Delsarte–Yudin bounds for 90 particles on the sphere S² with the Yukawa repulsion exp(−6r)/r

N = 90 classical particles lie on the unit sphere in ℝ³, and r is the chord between two. The energy E sums exp(−6r)/r over all 4005 pairs, and E₀ is its minimum.

Bounds are rounded outwards (lower ones down, upper ones up). Gaps come from the printed bounds, and shares of the gap are rounded so that they add up.

Write exp(−6r)/r as f(t), with t = x·y = 1 − r²/2. The zonal polynomials of S² are P₁ = t, P₂ = (3t² − 1)/2, P₃ = (5t³ − 3t)/2, P₄ = (35t⁴ − 30t² + 3)/8, P₅ = (63t⁵ − 70t³ + 15t)/8, P₆ = (231t⁶ − 315t⁴ + 105t² − 5)/16, … By the addition theorem, each structure factor S_k = 1 + (1/45) Σ_pairs P_k(t) is a sum of squares. For h = Σ c_k P_k,
E = 4050 c₀ − 45 h(1) + Σ_pairs (f − h) + 45 Σ_(k≥1) c_k S_k,
so E₀ ≥ 4050 c₀ − 45 h(1) if h ≤ f and c₁, c₂, … ≥ 0.

Where should h touch f? The uniform moments are ⟨t^j⟩ = 0, 1/3, 0, 1/5, 0, 1/7, 0, 1/9, 0, … If S₁ to S_m vanished, a particle's 89 partners would have Σ t^j = 90⟨t^j⟩ − 1 = −1, 29, −1, 17, −1, 83/7, −1, 9, −1, … up to j = m. Rule m, the Gauss or Radau quadrature for these sums, puts w partners at each root t of a polynomial. As f's derivatives are nonnegative, its Hermite interpolant there is an h ≤ f. Each has c_k ≥ 0, and proves E₀ ≥ 45 Σ w f. The last column is the rule's own 1 + Σ w P_(m+1)(t), which no real configuration can make negative. The table skips some m, and its entries are calculated from the unrounded t and w.
m | polynomial | t (w) | f(t) | lower bound | S_(m+1)
1 | 89t + 1 | −0.011 (89) | 0.0001385 | 0.5 | −43
2 | (t + 1)(22t − 7) | −1 (22.24), 7/22 (66.76) | 3.072×10⁻⁶, 0.0007758 | 2.3 | −48
3 | 43t² + t − 14 | −0.582 (44.47), 0.559 (44.53) | 1.301×10⁻⁵, 0.003805 | 7.6 | −33
4 | (t + 1)(35t² − 13t − 7) | −1 (9.88), −0.299 (45.57), 0.670 (33.56) | 3.072×10⁻⁶, 3.922×10⁻⁵, 0.009400 | 14.2 | −35
5 | 135t³ + 5t² − 79t − 1 | −0.777 (24.68), −0.013 (39.5), 0.753 (24.82) | 6.479×10⁻⁶, 0.0001375, 0.02099 | 23.6 | −27
7 | 259t⁴ + 14t³ − 216t² − 6t + 21 | −0.863 (15.43), −0.349 (28.93), 0.321 (28.96), 0.837 (15.68) | 4.835×10⁻⁶, 3.190×10⁻⁵, 0.0007901, 0.05702 | 41.2 | −23
11 | 2079t⁶ + 231t⁵ − 2730t⁴ − 210t³ + 875t² + 35t − 40 | −0.934 (7.55), −0.668 (15.9), −0.254 (20.63), 0.214 (20.66), 0.629 (16.03), 0.902 (8.22) | 3.816×10⁻⁶, 9.523×10⁻⁶, 4.714×10⁻⁵, 0.0004305, 0.006624, 0.1589 | 64.02 | −17
15 | degree 8 | −0.962 (4.31), −0.808 (9.48), …, 0.459 (13.92), 0.733 (10.51), 0.919 (6.09) | 3.473×10⁻⁶, 5.841×10⁻⁶, …, 0.001875, 0.01709, 0.2217 | 70.225 | −6.7
16 | (t + 1)(2431t⁸ − 4004t⁶ + 2002t⁴ − 308t² + 7) | −1 (1), −0.920 (6), …, 0.478 (13.14), 0.739 (10.12), 0.920 (6) | 3.072×10⁻⁶, 4.002×10⁻⁶, …, 0.002128, 0.01809, 0.2246 | 70.399 | 0
The rule for m = 17 is the same. Rule 16 has S₁₈ = 20, S₁₉ = 0, S₂₀ = −6.3, S₂₁ = 0, S₂₂ = −0.35.

For an explicit h of degree 5, round the nodes to −0.8, −0.8, 0, 0, 0.8, 0.8 (doubled where h is tangent). Calculated unrounded and shown to 4 decimals (or to one digit where that would give 0), f's divided differences are
order 0: 6×10⁻⁶, 6×10⁻⁶, 0.0001, 0.0001, 0.0356, 0.0356
order 1: 2×10⁻⁵, 0.0002, 0.0007, 0.0443, 0.4262
order 2: 0.0002, 0.0006, 0.0545, 0.4775
order 3: 0.0006, 0.0336, 0.5287
order 4: 0.0207, 0.3094
order 5: 0.1805
h = 6×10⁻⁶ + (2×10⁻⁵)(t + 0.8) + 0.0002(t + 0.8)² + 0.0006(t + 0.8)²t + 0.0207(t + 0.8)²t² + 0.1805(t + 0.8)²t²(t − 0.8)
= 0.0001 + 0.0007t − 0.0781t² − 0.0819t³ + 0.1651t⁴ + 0.1805t⁵
= 0.0071 + 0.0289 P₁ + 0.0423 P₂ + 0.0475 P₃ + 0.0377 P₄ + 0.0229 P₅.
Here f − h = (t + 0.8)²t²(t − 0.8)² f⁽⁶⁾(ξ)/720 ≥ 0, h(1) = 0.1864 and E₀ ≥ 20.

Rule 16 violates S₂₀ ≥ 0. Linear programs go further, with h ≤ f proved in interval arithmetic.
degree | k > 16 held at S_k ≈ 0 | nearest shells t (w) with w ≥ 0.01, uncertified | lower bound | next S_k ≤ −0.002 (k ≤ 42) | seconds
20 | 20 | 0.482 (12.9), 0.74 (10.05), 0.92 (5.99) | 70.420 | S₂₁ = −5.3 | 0.1
21 | 19, 20, 21 | 0.486 (12.62), 0.74 (9.98), 0.92 (5.98) | 70.434 | S₂₂ = −8.5 | 0.09
22 | 19, 20, 21, 22 | 0.498 (11.58), 0.742 (9.84), 0.92 (5.96) | 70.462 | S₂₃ = −8.3 | 0.1
23 | 19, 20, 21, 22, 23 | 0.52 (9.14), 0.744 (9.62), 0.92 (5.94) | 70.490 | S₂₄ = −9.2 | 0.08
42 | 19, 20, 21, 22, 23, 24, 25, 26, 27, 28, 29, 32, 33, 34, 37, 38, 39, 40, 41, 42 | 0.695 (5.48), 0.769 (5.41), 0.921 (5.83) | 70.615 | – | 0.2

The best of 1000 numerical descents has, numerically, the point group D3, 15 kinds of site and the Delaunay coordinations 5 (×12), 6 (×78), with t from −1 to 0.932. Its verified energy gives 70.615 ≤ E₀ ≤ 71.111. Relative to the upper bound, the gap is 99% at degree 1, 97% at 2, 89% at 3, 80% at 4, 67% at 5, 42% at 7, 10% at 11, 1.2% at 15, 1.0% at 16, 0.97% at 20, 0.95% at 21, 0.91% at 22, 0.87% at 23 and 0.70% at 42.

Of the remaining gap of 0.496, Σ (f − h) supplies 48.7% (all shares are uncertified, and from unrounded values). Here the trial's pairs are assigned to the relaxed optimum's nearest shell in t, for the first 7 of 19:
r | partners, relaxed | partners, trial | share of gap
0.399 | 5.83 | 5.87 | 45.2%
0.679 | 5.41 | 5.6 | 2.8%
0.781 | 5.48 | 5.6 | 0.5%
1.010 | 9.65 | 9.6 | 0.2%
1.132 | 4.92 | 5.2 | under 0.1%
1.289 | 6.52 | 5.2 | under 0.1%
1.332 | 5.81 | 6.8 | under 0.1%
The S_k supply 51.3%, with 26.0% from those that the next table leaves out. Forbidding P_k at degree 42 adds the last column to the relative gap. A 0 means zero within the solvers' tolerance.
k | c_k | relaxed S_k | trial S_k | share of gap | loss
1 | 0.0909 | 0 | 0 | 0% | 99%
2 | 0.134 | 0 | 3.2×10⁻⁵ | under 0.1% | 97%
13 | 0.0152 | 0 | 0.038 | 5.2% | 4.6%
14 | 0.00793 | 0 | 0.043 | 3.1% | 2.4%
15 | 0.00336 | 0 | 0.11 | 3.4% | 1.0%
16 | 0.000927 | 0 | 0.60 | 5.0% | 0.11%
17 | 0 | 6.4 | 7.4 | 0% | 0
18 | 0 | 8.6 | 5.1 | 0% | 0
19 | 0.000441 | 0 | 0.18 | 0.7% | 0.087%
20 | 0.000970 | 0 | 0.90 | 7.9% | 0.16%

No slack term can exceed the gap, so a ground state has every r ≥ 0.21 (by interval bounds on the last f − h; the trial's least is 0.370) and S₁ ≤ 0.496/(45c₁) ≤ 0.13, or |Σx| ≤ 3.5.